Spectral gap of a quantum graph with 14 vertices and 19 wires

The wires are BE, CF, DJ, EM, FI, GH, GK of length 1; AB, AI, AL, BC, CD, DF, EG, FG, HJ of length 2; HI, HK, JN of length 4. The Hamiltonian is −d²/dx², with ψ continuous and outgoing slopes that add up to zero at each vertex, so λ₁ = 0. Bound the gap λ₂. How far does it fall when a wire is cut at its midpoint?

Bounds are rounded outwards (lower ones down, upper ones up). Percentages and ratios come from the printed bounds.

Cutting AL, EM or JN disconnects the graph, so rearrangement compares it only with an interval of the same length 37 (Nicaise): λ₂ ≥ π²/1369 ≥ 0.00720.

From above, take ψ linear on each wire, with A = −4, B = −3, C = −1, D = 2, E = −3, F = −1, G = −1, H = 0, I = −2, J = 4, K = 0, L = −5, M = −3, N = 12.

wire | ℓ | ∫ψ′² | ∫ψ | ∫ψ²
AB | 2 | 1/2 | −7 | 74/3
AI | 2 | 2 | −6 | 56/3
AL | 2 | 1/2 | −9 | 122/3
BC | 2 | 2 | −4 | 26/3
BE | 1 | 0 | −3 | 9
CD | 2 | 9/2 | 1 | 2
CF | 1 | 0 | −1 | 1
DF | 2 | 9/2 | 1 | 2
DJ | 1 | 4 | 3 | 28/3
EG | 2 | 2 | −4 | 26/3
EM | 1 | 0 | −3 | 9
FG | 2 | 0 | −2 | 2
FI | 1 | 1 | −3/2 | 7/3
GH | 1 | 1 | −1/2 | 1/3
GK | 1 | 1 | −1/2 | 1/3
HI | 4 | 1 | −4 | 16/3
HJ | 2 | 8 | 4 | 32/3
HK | 4 | 0 | 0 | 0
JN | 4 | 16 | 32 | 832/3
all | 37 | 48 | −9/2 | 432

With its mean removed, λ₂ ≤ 48/(432 − (−9/2)²/37) = 2368/21285 ≤ 0.1113.

On all such functions, ∫ψ′² − 0.108∫ψ² has the diagonal (1.284, 1.82, 1.82, 1.82, 2.356, 2.784, 2.784, 1.604, 1.498, 1.498, 1.07, 0.428, 0.964, 0.106) and the off-diagonals −1.018 for ℓ = 1, −0.536 for ℓ = 2 and −0.322 for ℓ = 4. Of its pivots 1.28, 1.60, 1.64, 1.64, 1.63, 1.65, 2.37, 1.17, 0.154, −3.07, 1.27, 0.174, 0.479, 8.8×10⁻⁵, one is negative, so these functions' gap exceeds 0.108. The rest of a general ψ vanishes at the vertices, adds its energy without a cross term, and costs at least π²/16. By Cauchy–Schwarz, 1/λ₂ ≤ 1/0.108 + 16/π², so λ₂ ≥ 0.09190. Dividing the wires into equal elements, the same two arguments give:

length | nodes | lower | upper | width/upper | time
1 | 32 | 0.09752 | 0.09851 | 1.0% | 2 ms
1/2 | 69 | 0.09766 | 0.09791 | 0.26% | 4 ms
1/4 | 143 | 0.097693 | 0.097755 | 0.063% | 10 ms
1/8 | 291 | 0.097701 | 0.097717 | 0.016% | 60 ms

On a wire of length ℓ, a solution of energy k² is fixed by its end values, which allows an exact count. The number of levels below k² is Σ⌊kℓ/π⌋ plus the number of negative Gaussian pivots of the vertex matrix with diagonal Σ cot kℓ and off-diagonals −1/sin kℓ.

Here every kℓ is below π, so only the pivots count.

k | pivots, A to N | count
0.31257 | 4.16, 5.16, 5.30, 5.31, 5.29, 5.40, 7.68, 3.77, 0.662, −6.20, 4.56, 0.598, 1.57, 5.0×10⁻⁵ | 1
0.31258 | 4.16, 5.16, 5.30, 5.31, 5.28, 5.40, 7.68, 3.77, 0.662, −6.20, 4.56, 0.598, 1.57, −2.0×10⁻⁵ | 2

The count alone gives 0.0977000 ≤ λ₂ ≤ 0.0977063, and its lower bound is 14 times the first one. The elements' best lower bound is sharper, so in all 0.097701 ≤ λ₂ ≤ 0.0977063.

A cut only removes a constraint, so it cannot raise λ₂. The same count is repeated for each wire that lies on a loop.

cut | trial ψ at its vertices | new λ₂ ≥ | new λ₂ ≤ | change of midpoint
HJ | 0, 4 | 0.060360 | 0.060361 | −38%
CD | −1, 2 | 0.084750 | 0.084751 | −13%
DF | 2, −1 | 0.085413 | 0.085414 | −13%
AI | −4, −2 | 0.069630 | 0.069631 | −29%
BC | −3, −1 | 0.083679 | 0.083681 | −14%
DJ | 2, 4 | 0.055383 | 0.055384 | −43%
EG | −3, −1 | 0.077533 | 0.077534 | −21%
HI | 0, −2 | 0.089942 | 0.089944 | −7.9%
AB | −4, −3 | 0.080658 | 0.080659 | −17%
FI | −1, −2 | 0.081884 | 0.081885 | −16%
GH | −1, 0 | 0.089348 | 0.089349 | −8.6%
GK | −1, 0 | 0.094084 | 0.094085 | −3.7%
BE | −3, −3 | 0.089692 | 0.089693 | −8.2%
CF | −1, −1 | 0.097689 | 0.097691 | −0.01%
FG | −1, −1 | 0.097703 | 0.097704 | unresolved
HK | 0, 0 | 0.096644 | 0.096645 | −1.1%

Among these, the largest fall is 43%, for DJ.